Temple's bound by hand for the lowest S level of charges −3, −1, +10 with masses 8, 1, 32

Particles 1, 2 and 3 have charges −3, −1, +10 and masses 8, 1, 32, and move in continuous space. With ħ = 1,
H = p₁²/16 + p₂²/2 + p₃²/64 − 30/r₁ − 10/r₂ + 3/r₁₂,
where r₁ and r₂ are measured from particle 3 and p₃ = −p₁ − p₂.
The S sector has L = 0 and even parity. Its continuum starts at E∞ = −2880, the 1s energy of the pair (1, 3), whose reduced mass is 6.4. Enclose its lowest level E₁ with a single exponential, relative to the binding energy B = E∞ − E₁.

Bounds are rounded outwards (lower ones down, upper ones up). Gaps and the final percentages come from the printed numbers.

Removing the recoil. Particle 3's kinetic energy and a share of particle 1's attraction form a hydrogenic problem, so p₃²/64 − 6/r₁ ≥ −32 × 6²/2. That leaves an atom with a fixed centre:
H ≥ H′ = p₁²/16 + p₂²/2 − 24/r₁ − 10/r₂ + 3/r₁₂ − 576

The next level. Removing the positive term 3/r₁₂ lowers the first levels to −2930 (1s1s), −2892.5 (1s2s) and −2885.55… (1s3s). On 1s1s and 1s2s, r₁₂ has the matrix D ≈ [0.15027, −0.055814; −0.055814, 0.60007], and by Cauchy–Schwarz 1/r₁₂ is at least the operator that is D⁻¹ on them and 0 elsewhere (Bazley's projection). Adding 3D⁻¹ to their energies gives [−2909.32, 1.92; 1.92, −2887.32], with eigenvalues −2909.49 and −2887.15. 1s3s and the higher states stay put, so, rounding down, E₂ ≥ −2887.2. With no level in between, (H − E₁)(H + 2887.2) ≥ 0, which is Temple's E₁ ≥ ⟨H⟩ − σ²/(−2887.2 − ⟨H⟩) for a state with ⟨H⟩ < −2887.2 and variance σ².

An uncorrelated function. Take φ = exp(−192r₁ − 2.5r₂), with θᵢ the angle at particle i:
Hφ/φ ≈ −2883.2227 − 7.4219/r₂ + 3/r₁₂ − 15 cos θ₃.
Here ⟨1/r₂⟩ = 2.5, ⟨1/r₁₂⟩ ≈ 2.4992 and ⟨cos θ₃⟩ = 0, so ⟨H⟩ ≈ −2883.2227 − 18.5548 + 7.4976 = −2894.2799, which rounds up to −2894.279. Also ⟨1/r₁₂²⟩ ≈ 12.470, ⟨1/r₂²⟩ = 12.5, ⟨1/(r₂r₁₂)⟩ ≈ 12.260, ⟨cos² θ₃⟩ = 1/3 and ⟨cos θ₃/r₁₂⟩ ≈ 0.031313. The covariances of 1/r₂, 1/r₁₂ and cos θ₃ are
[6.25, 6.01, 0; 6.01, 6.22, 0.0313; 0, 0.0313, 0.333].
Weighted by the coefficients in Hφ/φ, the diagonal gives 344.3 + 56.0 + 74.9 and the cross terms −270.5, so σ² ≈ 204.7. Subtracting 204.7/7.079 gives −2923.20 ≤ E₁ ≤ −2894.279.

A correlated function. Take φ = exp(−192r₁ − 2r₂ − 0.45r₁₂):
Hφ/φ ≈ −2882.176 − 7.9375/r₂ + 3.50625/r₁₂ − 10.8 cos θ₁ − 0.9 cos θ₂ − 12 cos θ₃.
Here ⟨1/r₂⟩ ≈ 2.450, ⟨1/r₁₂⟩ ≈ 2.449, ⟨cos θ₁⟩ ≈ 0.01041, ⟨cos θ₂⟩ ≈ 0.9997 and ⟨cos θ₃⟩ ≈ 0.002343, so ⟨H⟩ ≈ −2882.176 − 19.447 + 8.587 − 0.112 − 0.900 − 0.028 = −2894.076, which rounds up to −2894.07. The covariances of 1/r₂, 1/r₁₂, cos θ₁, cos θ₂ and cos θ₃ are
[6.00, 5.78, 0.0301, −0.00424, −9.93e-6; 5.78, 5.98, −4.40e-5, −0.00422, 0.0301; 0.0301, −4.40e-5, 0.333, −2.20e-5, −0.333; −0.00424, −0.00422, −2.20e-5, 1.52e-5, −2.21e-5; −9.93e-6, 0.0301, −0.333, −2.21e-5, 0.333].
Weighted by the coefficients in Hφ/φ, the diagonal gives 378.0 + 73.5 + 38.8 + 0.00001 + 48.0 and the cross terms −405.4, so σ² ≈ 132.9. Subtracting 132.9/6.87 gives −2913.42 ≤ E₁ ≤ −2894.07.

For scale, a separate calculation with 111 Hylleraas terms gives −2903.9375 ≤ E₁ ≤ −2903.9355, whose upper end gives B ≈ 23.9. These are several choices of exp(−αr₁ − βr₂ + γr₁₂), some tuned on a coarse grid:
choice | α, β, γ | E₁ ≤ | σ² | E₁ ≥ | gap/B
hydrogenic | 192, 9.6969…, 0 | −2899.52 | 1800 | −3046 | 6.1
tuned for ⟨H⟩ at γ = 0 | 192, 7, 0 | −2903.78 | 605.9 | −2940.33 | 1.5
tuned for Temple at γ = 0 | 192, 2.5, 0 | −2894.279 | 204.7 | −2923.20 | 1.2
tuned for ⟨H⟩ | 192, 6.5, −0.45 | −2903.868 | 322.555 | −2923.22 | 0.81
tuned for Temple | 192, 2, −0.45 | −2894.07 | 132.9 | −2913.42 | 0.81
exact cusps | 192, 9.6969…, 8/3 | −2902.65 | 4960 | −3224 | 13

One more term, ψ = (1 + t f) exp(−192r₁ − 2r₂ − 0.45r₁₂), with t chosen for the lower bound:
f | t | E₁ ≤ | σ² | E₁ ≥ | gap/B
r₁r₂ cos θ₃ | 0.043 | −2894.074 | 132.6 | −2913.37 | 0.81
The table leaves out f = r₁₂, r₁₂², (r₁ − r₂)², r₁r₂, r₁, r₂, r₂² and (r₁₂ − r₂), each of which removes under 3% of the lower bound's error. For f = r₁r₂ cos θ₃, in Lehmann's form, E₁ ≥ −2887.2 + ‖(H + 2887.2)ψ‖²/⟨ψ|H + 2887.2|ψ⟩ ≈ −2887.2 − (180.18 − 13.036t + 150.08t²)/(6.8744 + 0.0034681t − 0.039071t²), which at t = 0.043 is at least −2913.37.

Measured from −2903.9355, that function's upper bound is 41% of B higher and its lower bound 39% lower, against 110% without repulsion. Bazley's small matrix itself gives E₁ ≥ −2909.5, which is 23% lower, and so beats every Temple bound from these one- and two-term functions.